Ising star of five spins with a uniform cavity mode

With Pauli matrices X, Y, Z, and no cut-off on the quanta, whose energy is the unit,
H = h + a†a + gV(a + a†), g = 0.3,
h = 0.5(X₁ + X₂ + X₃ + X₄ + X₅) − 0.25(Z₁Z₂ + Z₁Z₃ + Z₁Z₄ + Z₁Z₅),
V = Z₁ + Z₂ + Z₃ + Z₄ + Z₅.
Enclose the lowest energy E.

Bounds are rounded outwards (lower ones down, upper ones up). Gaps come from the printed numbers.

h has the lowest level −2.629. With |A|² = A†A, dropping |a + gV|² leaves h − 0.09V² ≥ −3.887, where
V² = 5 + 2(Z₁Z₂ + Z₁Z₃ + Z₁Z₄ + Z₁Z₅ + Z₂Z₃ + Z₂Z₄ + Z₂Z₅ + Z₃Z₄ + Z₃Z₅ + Z₄Z₅).
The bound ignores the commutators
C = [h, V] = −i(Y₁ + Y₂ + Y₃ + Y₄ + Y₅),
D = [V, C] = −2(X₁ + X₂ + X₃ + X₄ + X₅),
C†C = 5 + 2(Y₁Y₂ + Y₁Y₃ + Y₁Y₄ + Y₁Y₅ + Y₂Y₃ + Y₂Y₄ + Y₂Y₅ + Y₃Y₄ + Y₃Y₅ + Y₄Y₅).

Eigenstates have ⟨[H, Va]⟩ = ⟨(C − V)a − gV²⟩ = 0. Adding cg times this and its adjoint turns the square into |a + g(1 − c)V − gcC|², and leaves h − g²[(1 + c²)V² − c(1 − c)D + c²C†C]. Its lowest level, a lower bound on E for any c, is at least −3.875 at c = 0.03, −3.869 at 0.05, −3.864 at 0.1, −3.873 at 0.15 and −3.895 at 0.2 (near the best of eleven values tried, 8 ms in all). For c = 0.1 the operator is
h − 0.0909V² + 0.0081D − 0.0009C†C = −0.459 + 0.4838(X₁ + X₂ + X₃ + X₄ + X₅) − 0.0018(Y₁Y₂ + Y₁Y₃ + Y₁Y₄ + Y₁Y₅ + Y₂Y₃ + Y₂Y₄ + Y₂Y₅ + Y₃Y₄ + Y₃Y₅ + Y₄Y₅) − 0.4318(Z₁Z₂ + Z₁Z₃ + Z₁Z₄ + Z₁Z₅) − 0.1818(Z₂Z₃ + Z₂Z₄ + Z₂Z₅ + Z₃Z₄ + Z₃Z₅ + Z₄Z₅).

The adiabatic bound works with the coordinate q = (a + a†)/2 instead. The zero-point energy of an oscillator of frequency κ gives a†a ≥ (1 − κ²)q² − (1 − κ)/2, and what is left can be minimized at each q. The lowest level of h + 0.6qV is concave in q, so it lies above its chords, and its slope is at most 3 in size. At q = 0, ±0.25, …, ±1.75 it is at least −2.629, −2.89, −3.397, −3.991, −4.63, −5.298, −5.985, −6.684. With κ = 0.15 the worst piece is −1.863 − 2.748q + 0.9775q² − 0.425, at q ≈ 1.406, so E ≥ −4.220. A finer and wider grid gives −4.217 at κ = 0.15, and a coherent state at q = 1.375 gives E ≤ −3.748.

Ritz gives −3.091 with 1 quantum, −3.393 with 2, −3.688 with 4 and −3.7777 with 8. From below, E ≥ x if every 32×32 pivot Fₙ = h + n − x − (n + 1)g²VFₙ₊₁⁻¹V is positive, where a completed square shows Fₙ ≥ n/2 for large n. With that and Ritz at 23 quanta, E is in [−3.7788735, −3.7788734] (40 ms). Relative to the shift from h's level (≈ 1.15) the gaps are 9.4% (square), 7.4% (commutator) and 38% (adiabatic).

uncertified means | h | V² | D | C†C
lowest level at c = 0 | −2.13 | 19.51 | 5.44 | 2.64
at c = 0.1 | −2.09 | 19.98 | 5.19 | 2.81
Ritz state, with ⟨a†a⟩ ≈ 1.8 | −1.91 | 21.12 | 4.29 | 4.70

As g varies, with the lower bounds on the left:
g | square | commutator (c) | adiabatic (κ) | E | coherent state
0.075 | −2.677 | −2.671 (0.2) | −2.712 (0.85) | [−2.660, −2.659] | −2.628
0.15 | −2.842 | −2.822 (0.2) | −2.961 (0.55) | [−2.776, −2.775] | −2.647
0.225 | −3.203 | −3.174 (0.15) | −3.428 (0.25) | [−3.083, −3.082] | −2.995
0.3 | −3.887 | −3.864 (0.1) | −4.217 (0.15) | [−3.779, −3.778] | −3.748
0.45 | −6.385 | −6.374 (0.05) | −6.811 (0.05) | [−6.333, −6.332] | −6.323
0.6 | −10.194 | −10.187 (0.02) | −10.655 (0.05) | [−10.161, −10.160] | −10.156